Ground-state bootstrap of an anharmonic well in a magnetic field

A spinless particle of unit mass and charge moves in ℝ³, with ħ = 1, in a uniform field B = 2 along z. H = ½(p − A)² + V, with A = ½B(−y, x, 0) and
  V = −0.5(x² + y² + z²) + 0.5(x² + y² + z²)² − xyz.
Bound the ground energy E₀ on both sides.

Bounds, including those on V and trial energies, are rounded outwards (lower ones down, upper ones up). Widths, growth factors and percentages come from the printed numbers, and keep two significant digits.

Expanded,
  H = 0.5p_x² + 0.5p_y² + 0.5p_z² − xp_y + yp_x + 0.5x⁴ + x²y² + x²z² + 0.5y⁴ + y²z² + 0.5z⁴ − xyz − 0.5z².
Means are averaged over the symmetries (x, y) → (−x, −y); (y, z) → (−y, −z) with complex conjugation; (x, y, z) → (y, −x, −z). The equations of motion are
  i[H, x] = p_x + y
  i[H, y] = p_y − x
  i[H, z] = p_z
  i[H, p_x] = p_y − 2x³ − 2xy² − 2xz² + yz
  i[H, p_y] = −p_x − 2x²y − 2y³ − 2yz² + xz
  i[H, p_z] = −2x²z − 2y²z − 2z³ + xy + z
and stationarity gives
  O = xp_x: ⟨p_x²⟩ + ⟨xp_y⟩ + ⟨yp_x⟩ − 2⟨x⁴⟩ − 2⟨x²y²⟩ − 2⟨x²z²⟩ + ⟨xyz⟩ = 0
  O = yp_y: ⟨p_y²⟩ − ⟨xp_y⟩ − ⟨yp_x⟩ − 2⟨x²y²⟩ − 2⟨y⁴⟩ − 2⟨y²z²⟩ + ⟨xyz⟩ = 0
  O = zp_z: ⟨p_z²⟩ − 2⟨x²z²⟩ − 2⟨y²z²⟩ − 2⟨z⁴⟩ + ⟨xyz⟩ + ⟨z²⟩ = 0
No operator lowers the ground energy, so ⟨O†[H, O]⟩ ≥ 0:
  O = x − iy: −⟨xp_y⟩ + ⟨yp_x⟩ + ⟨x²⟩ + ⟨y²⟩ + 1 ≥ 0
  O = p_x + ip_y: −⟨p_x²⟩ − ⟨p_y²⟩ + 2⟨x³p_y⟩ − 2⟨x²yp_x⟩ + 2⟨xy²p_y⟩ + 2⟨xz²p_y⟩ − 2⟨y³p_x⟩ − 2⟨yz²p_x⟩ + ⟨xzp_x⟩ − ⟨yzp_y⟩ + 4⟨x²⟩ + 4⟨y²⟩ + 2⟨z²⟩ ≥ 0
  O = p_x − ip_y: ⟨p_x²⟩ + ⟨p_y²⟩ − 2⟨x³p_y⟩ + 2⟨x²yp_x⟩ − 2⟨xy²p_y⟩ − 2⟨xz²p_y⟩ + 2⟨y³p_x⟩ + 2⟨yz²p_x⟩ − ⟨xzp_x⟩ + ⟨yzp_y⟩ + 4⟨x²⟩ + 4⟨y²⟩ + 2⟨z²⟩ ≥ 0
  O = p_x − ix: −⟨p_x²⟩ + ⟨xp_y⟩ − ⟨yp_x⟩ − 2⟨x⁴⟩ − 2⟨x²y²⟩ − 2⟨x²z²⟩ + ⟨xyz⟩ + 3⟨x²⟩ + ⟨y²⟩ + ⟨z²⟩ + 0.5 ≥ 0
  O = p_z − iz: −⟨p_z²⟩ − 2⟨x²z²⟩ − 2⟨y²z²⟩ − 2⟨z⁴⟩ + ⟨xyz⟩ + ⟨x²⟩ + ⟨y²⟩ + 4⟨z²⟩ ≥ 0
Products of x and p are Weyl-ordered.

The lowest Landau level and V ≥ −0.219, which a sum of squares proves, give E₀ ≥ 0.781. With mixed moments, H equals 1.37 + Σ v†Gv, where the positive pivots of G's Gaussian elimination show that it is a sum of squares:
  v = (y² + z², x², 1), G = [0.5, 0.442, −0.564; 0.442, 0.5, −0.535; −0.564, −0.535, 0.668], pivots ≈ 0.50, 0.11, 0.020
    v†Gv = 0.5x⁴ + 0.884x²y² + 0.884x²z² + 0.5y⁴ + y²z² + 0.5z⁴ − 1.07x² − 1.128y² − 1.128z² + 0.668
  v = (p_z, ixy, iz), G = [0.5, 0.222, −0.558; 0.222, 0.116, −0.25; −0.558, −0.25, 0.628], pivots ≈ 0.50, 0.017, 0.0050
    v†Gv = 0.5p_z² + 0.116x²y² − 0.5xyz + 0.628z² − 0.558
  v = (p_y, ip_x, ixz, iy, x), G = [0.5, −0.337, 0.164, −0.749, −0.5; −0.337, 0.5, 0, 0.5, 0.731; 0.164, 0, 0.116, −0.25, −0.005; −0.749, 0.5, −0.25, 1.128, 0.742; −0.5, 0.731, −0.005, 0.742, 1.07], pivots ≈ 0.50, 0.27, 0.017, 0.0056, 0.0011
    v†Gv = 0.5p_x² + 0.5p_y² − xp_y + yp_x + 0.116x²z² − 0.5xyz + 1.07x² + 1.128y² − 1.48
So E₀ ≥ 1.37.

By themselves, squares O†O with O above weight 2 add nothing, since their leading terms can't cancel. They count in the rows that impose both ⟨O†O⟩ ≥ 0 and ⟨O†[H, O]⟩ ≥ 0. The weights are 1 for x, y and z and 2 for each momentum. The table has the least and greatest ⟨H⟩ that the constraints allow, for all O up to a weight, from exactly checked semidefinite duals. The width between them is relative to E₀ − min V ≈ 1.95.

constraints | free moments | lower | upper | width | seconds
squares only | 12 | 1.40 | none | — | 0.02
both, weight 2 | 12 | 1.40 | 2.20 | 0.41 | 0.06
both, weight 3 | 32 | 1.7266 | 1.793 | 0.034 | 0.2
both, weight 4 | 68 | 1.731247 | 1.73179 | 2.8×10⁻⁴ | 2
both, weight 5 | 135 | 1.73127288 | 1.73127383 | 4.9×10⁻⁷ | 16

A trial state with 24 oscillator states a mode gives E₀ ≤ 1.73127293. With constraints left out at weight 4, each bound's distance from the opposite end of the best interval, [1.73127288, 1.73127293], grows by the factor in brackets:

restriction | lower | upper
momenta appear in no product | 1.702 (×1100) | 2.16 (×830)
no product of two momenta | 1.73104 (×9.0) | 1.73218 (×1.8)
no O above weight 2 mixes variables | 1.696 (×1400) | 1.91 (×350)
⟨O†[H, O]⟩ ≥ 0 only to weight 3, stationarity kept | 1.7266 (×180) | 1.793 (×120)
⟨O†O⟩ only to weight 3 | 1.7299 (×53) | 1.750 (×36)

With ⟨H⟩ at most the trial state's energy, the constraints bound other means, beside uncertified values.

mean of | certified at weight 4 | an optimum with squares only
L = xp_y − yp_x | [0.001783, 0.001868] | 0.019
x² + y² | [0.59682, 0.59700] | 0.69
(x² + y²)² | [0.66797, 0.66811] | 0.48

The trial states (x + iy)ᵐ exp(−(x² + y²)/4v − z²/1.32) have energies
  m = 0: 0.25/v + 248911/660000 + 0.66v + 4v² ≤ 1.768 at v = 0.29
  m = 1: 0.5/v − 411089/660000 + 1.32v + 12v² ≤ 2.455 at v = 0.26
At B = 0, weight 4 and a trial state put the ground energy in [1.410796, 1.410833], so the diamagnetic shift is in [0.3204398, 0.3204770]. Keeping the zero-field state adds B²⟨x² + y²⟩/8 ≈ 0.3472, which is 8.3% above the shift's upper bound. In other fields, at weight 4:

B | E₀ | ⟨xp_y − yp_x⟩
1 | [1.4955, 1.4967] | [0.0009, 0.0014]
3 | [2.07521, 2.07555] | [0.0022, 0.0025]
4 | [2.48554, 2.48583] | [0.0024, 0.0026]